A one-dimensional mixture of four Bose gases and one Fermi gas with contact repulsion

Spinless particles fill an infinite line, with ħ = 1, total density 1 and pair potentials λc δ(x − x′). We bound the ground-state energy per particle, E, at λ = 0.05, 0.2, 1 and 5.

Species | Density | Mass | c with A | c with B | c with C | c with D | c with E
A (boson) | 0.2 | 1 | 6 | 1 | 0 | 4 | 6
B (boson) | 0.1 | 5 | 1 | 2 | 4 | 1 | 1
C (boson) | 0.2 | 4 | 0 | 4 | 2 | 2 | 0
D (boson) | 0.3 | 4 | 4 | 1 | 2 | 5 | 3
E (fermion) | 0.2 | 2 | 6 | 1 | 0 | 3 | –

Bounds on E and e(γ) are rounded outwards (lower ones down, upper ones up). Gaps come from the printed numbers.

A Lieb–Liniger gas of density n, inverse mass μ and coupling g has the energy density μn³e(γ)/2, with γ = g/(μn). Here e rises from γ at weak coupling to π²/3, and is enclosed from its integral equation, at the unrounded γ. The lowest state of any symmetry is bosonic, so this is a lower bound for any set of species that share μ and g. Split H into such pieces, where the μ's of those that hold a species add to at most its 1/mass, and the g's of those that hold a pair to at most its λc. The pieces' energies add to a lower bound. Like fermions never meet, so their coupling counts as ∞.

λ | Piece | n | μ | g | γ | e(γ) ≥ | Energy
0.05 | ABDE | 0.8 | 0.0021 | 0.0017 | 1.01 | 0.6449 | 0.00035
0.05 | ABE | 0.5 | 0.072 | 0.0483 | 1.34 | 0.7959 | 0.00358
0.05 | ADE | 0.7 | 0.15 | 0.1483 | 1.41 | 0.8260 | 0.02125
0.05 | BCD | 0.6 | 0.056 | 0.0483 | 1.44 | 0.8365 | 0.00506
0.05 | AD | 0.5 | 0.0015 | 0.0017 | 2.27 | 1.139 | 0.00011
0.05 | AE | 0.4 | 0.11 | 0.1 | 2.27 | 1.141 | 0.00402
0.05 | BC | 0.3 | 0.0699 | 0.00169 | 0.0806 | 0.07130 | 0.00007
0.05 | CD | 0.5 | 0.0404 | 0.05 | 2.48 | 1.204 | 0.00304
0.05 | C | 0.2 | 0.0837 | 0.00001 | 0.000597 | 0.0005780 | 2×10⁻⁷
0.05 | E | 0.2 | 0.1659 | ∞ | ∞ | 3.289 | 0.00218
So E ≥ 0.0396. Unused coupling: AD 0.0483, AE 0.0017, BB 0.00001, BC 0.15001, CD 0.0017.
0.2 | ABDE | 0.8 | 0.082 | 0.2 | 3.05 | 1.364 | 0.0286
0.2 | ADE | 0.7 | 0.134 | 0.4 | 4.26 | 1.637 | 0.0376
0.2 | AE | 0.4 | 0.284 | 0.56 | 4.93 | 1.757 | 0.0160
0.2 | BC | 0.3 | 0.118 | 0.175 | 4.94 | 1.759 | 0.0028
0.2 | CD | 0.5 | 0.0338 | 0.19 | 11.2 | 2.391 | 0.0051
0.2 | A | 0.2 | 0.5 | 0.04 | 0.400 | 0.3029 | 0.0006
0.2 | C | 0.2 | 0.0982 | 0.035 | 1.78 | 0.9720 | 0.0004
0.2 | D | 0.3 | 0.0002 | 0.21 | 3500 | 3.286 | 9×10⁻⁶
So E ≥ 0.091. Unused coupling: AD 0.2, AE 0.04, BB 0.025, BC 0.625, CD 0.21.
1 | ABDE | 0.8 | 0.12 | 1 | 10.4 | 2.339 | 0.0719
1 | ADE | 0.7 | 0.13 | 2 | 22.0 | 2.768 | 0.0617
1 | AE | 0.4 | 0.25 | 2.1 | 21.0 | 2.747 | 0.0220
1 | BC | 0.3 | 0.08 | 1 | 41.7 | 2.996 | 0.0032
1 | A | 0.2 | 0.5 | 0.9 | 9.00 | 2.234 | 0.0045
1 | C | 0.2 | 0.17 | 1 | 29.4 | 2.886 | 0.0020
So E ≥ 0.165. Unused coupling: AD 1, AE 0.9, BC 3, CD 2, DD 2.
5 | ABDE | 0.8 | 0.2 | 5 | 31.3 | 2.907 | 0.1488
5 | ADE | 0.7 | 0.05 | 7.5 | 214 | 3.229 | 0.0277
5 | AE | 0.4 | 0.25 | 12 | 120 | 3.182 | 0.0255
5 | A | 0.2 | 0.5 | 5.5 | 55.0 | 3.063 | 0.0061
5 | C | 0.2 | 0.25 | 10 | 200 | 3.225 | 0.0032
So E ≥ 0.211. Unused coupling: AD 7.5, AE 5.5, BB 5, BC 20, CD 10, DD 12.5, DE 2.5.

From above, a group of species shares one Lieb–Liniger wavefunction, with μ averaged over its particles and g over its pairs. Groups that overlap are independent, and add the mean field λc n n′ for each two of their species. Separate domains divide the line; n is then the density inside one, and its energy is weighted by its share.

λ | Group | Domain (share) | n | μ | g | γ | e(γ) ≤ | Energy
0.05 | A | 1 (0.3) | 2/3 | 1 | 0.3 | 0.450 | 0.3349 | 0.01488
0.05 | C | 1 (0.3) | 2/3 | 0.25 | 0.1 | 0.600 | 0.4259 | 0.00473
0.05 | B | 2 (0.7) | 1/7 | 0.2 | 0.1 | 3.50 | 1.476 | 0.00030
0.05 | D | 2 (0.7) | 3/7 | 0.25 | 0.25 | 2.33 | 1.161 | 0.00800
0.05 | E | 2 (0.7) | 2/7 | 0.5 | ∞ | ∞ | 3.290 | 0.01343
Mean field adds 0.01643, so E ≤ 0.0578.
0.2 | A | 1 (0.34) | 10/17 | 1 | 1.2 | 2.04 | 1.065 | 0.0369
0.2 | C | 1 (0.34) | 10/17 | 0.25 | 0.4 | 2.72 | 1.276 | 0.0110
0.2 | B | 2 (0.66) | 5/33 | 0.2 | 0.4 | 13.2 | 2.496 | 0.0006
0.2 | D | 2 (0.66) | 5/11 | 0.25 | 1 | 8.80 | 2.219 | 0.0172
0.2 | E | 2 (0.66) | 10/33 | 0.5 | ∞ | ∞ | 3.290 | 0.0151
Mean field adds 0.0697, so E ≤ 0.151.
1 | A | 1 (0.36) | 5/9 | 1 | 6 | 10.8 | 2.365 | 0.0730
1 | B | 1 (0.36) | 5/18 | 0.2 | 2 | 36.0 | 2.954 | 0.0023
1 | C | 2 (0.32) | 0.625 | 0.25 | 2 | 12.8 | 2.477 | 0.0242
1 | E | 2 (0.32) | 0.625 | 0.5 | ∞ | ∞ | 3.290 | 0.0643
1 | D | 3 (0.32) | 15/16 | 0.25 | 5 | 21.3 | 2.755 | 0.0908
Mean field adds 0.0556, so E ≤ 0.311.
5 | AE | 1 (0.6) | 2/3 | 0.75 | ∞ | ∞ | 3.290 | 0.2193
5 | C | 1 (0.6) | 1/3 | 0.25 | 10 | 120 | 3.183 | 0.0088
5 | BD | 2 (0.4) | 1 | 0.2375 | 265/16 | 69.7 | 3.110 | 0.1477
So E ≤ 0.376.

Method | λ = 0.05 | λ = 0.2 | λ = 1 | λ = 5
E ≥, pieces of one species (0.04 s per λ) | 0.0161 | 0.025 | 0.031 | 0.033
E ≥, pieces of up to two species (0.2 s) | 0.0294 | 0.061 | 0.095 | 0.112
E ≥, pieces of up to three species (0.2 s) | 0.0396 | 0.090 | 0.155 | 0.187
E ≥, pieces of up to four species (0.2 s) | 0.0396 | 0.091 | 0.165 | 0.211
E ≥, pieces of up to five species (0.3 s) | 0.0396 | 0.091 | 0.165 | 0.211
E ≤, all independent | 0.0627 | 0.212 | 0.962 | 4.684
E ≤, one group | 0.7320 | 0.732 | 0.732 | 0.732
E ≤, all apart | 0.1182 | 0.258 | 0.482 | 0.606
E ≤, best grouping | 0.0578 | 0.151 | 0.311 | 0.376
best gap/upper bound | 31% | 40% | 47% | 44%